Testing whether energies add for a quadratic-plus-sextic potential in two dimensions

(a) A particle in two dimensions has H = −∇² + V with V = 4r⁶ + 4r² (ħ²/2m = 1). E₀ is its lowest energy with angular momentum ℓ = 1. Writing ψ = re^(iθ)f(r) makes f a radial function in 4 dimensions, with ∇²f = f″ + 3f′/r and weight r³. Let e₁ and e₂ be the corresponding energies with V replaced by V₁ = 4r⁶ and by V₂ = 4r². Prove or refute the claim E₀ ≥ e₁ + e₂.
(b) E₀ is its lowest energy with angular momentum ℓ = 3. Writing ψ = r³e^(3iθ)f(r) makes f a radial function in 8 dimensions, with ∇²f = f″ + 7f′/r and weight r⁷. The rest is as in (a).

Bounds are rounded outwards (lower ones down, upper ones up). Percentages and bounds on e₁ + e₂ come from the rounded numbers as printed.

(a) Adding the two Hamiltonians counts the kinetic energy twice, so the claim is not automatic. For real W(r), integrating ‖f′ + Wf‖² by parts gives H = A†A + U, with A = d/dr + W and U = V + div W − W², where div W = W′ + 3W/r (it is enough to treat f that vanish near r = 0). As A†A ≥ 0, H ≥ inf U, and a number lies under U if the difference can be written with no negative term.

For V₁. With W = ar, U = 4r⁶ − a²r² + 4a, and inf U is largest near a = 2.63. For W = 5r/2,
  div W = 10 and W² = 25r²/4
  U = 4r⁶ − 25r²/4 + 10
  U − 279/40 = 4r⁶ − 25r²/4 + 121/40 = 4r²(r² − 3/4)² + 6(r² − 17/24)² + 7/480 ≥ 0
so e₁ ≥ 279/40 > 6.97.

For V₂. With W = ar, U = (4 − a²)r² + 4a, and inf U is largest near a = 2.00. For W = 2r,
  div W = 8 and W² = 4r²
  U = 8
so e₂ ≥ 8.

For V. The state f = e^(−ar²/2) has ⟨rⁿ⁺²⟩/⟨rⁿ⟩ = (n + 4)/(2a), and kinetic energy 2a. So ⟨H⟩ = 2a + 96/a³ + 8/a, which has a minimum near a = 3.76, and a = 4 gives E₀ ≤ 8 + 3/2 + 2 = 23/2 = 11.5.

So E₀ ≤ 11.50 < 14.97 ≤ e₁ + e₂, and the claim is false. Numerically (uncertified) e₁ ≈ 8.907, e₂ ≈ 8.000 and E₀ ≈ 11.253, so the sum is off by 50% of the height above the bottom of the well.

(b) For real W(r), integrating ‖f′ + Wf‖² by parts gives H = A†A + U, with A = d/dr + W and U = V + div W − W², where div W = W′ + 7W/r (it is enough to treat f that vanish near r = 0).

For V₁. With W = ar, U = 4r⁶ − a²r² + 8a, and inf U is largest near a = 3.72. For W = 4r,
  div W = 32 and W² = 16r²
  U = 4r⁶ − 16r² + 32
  U − 39/2 = 4r⁶ − 16r² + 25/2 = 4r²(r² − 1)² + 8(r² − 5/4)² ≥ 0
so e₁ ≥ 39/2 = 19.5.

For V₂. With W = ar, U = (4 − a²)r² + 8a, and inf U is largest near a = 2.00. For W = 2r,
  div W = 16 and W² = 4r²
  U = 16
so e₂ ≥ 16.

For V. The state f = e^(−ar²/2) has ⟨rⁿ⁺²⟩/⟨rⁿ⟩ = (n + 8)/(2a), and kinetic energy 4a. So ⟨H⟩ = 4a + 480/a³ + 16/a, which has a minimum near a = 4.59, and a = 5 gives E₀ ≤ 20 + 96/25 + 16/5 = 676/25 = 27.04.

So E₀ ≤ 27.04 < 35.50 ≤ e₁ + e₂, and the claim is false. Numerically (uncertified) e₁ ≈ 22.699, e₂ ≈ 16.000 and E₀ ≈ 26.421, so the sum is off by 46% of the height above the bottom of the well.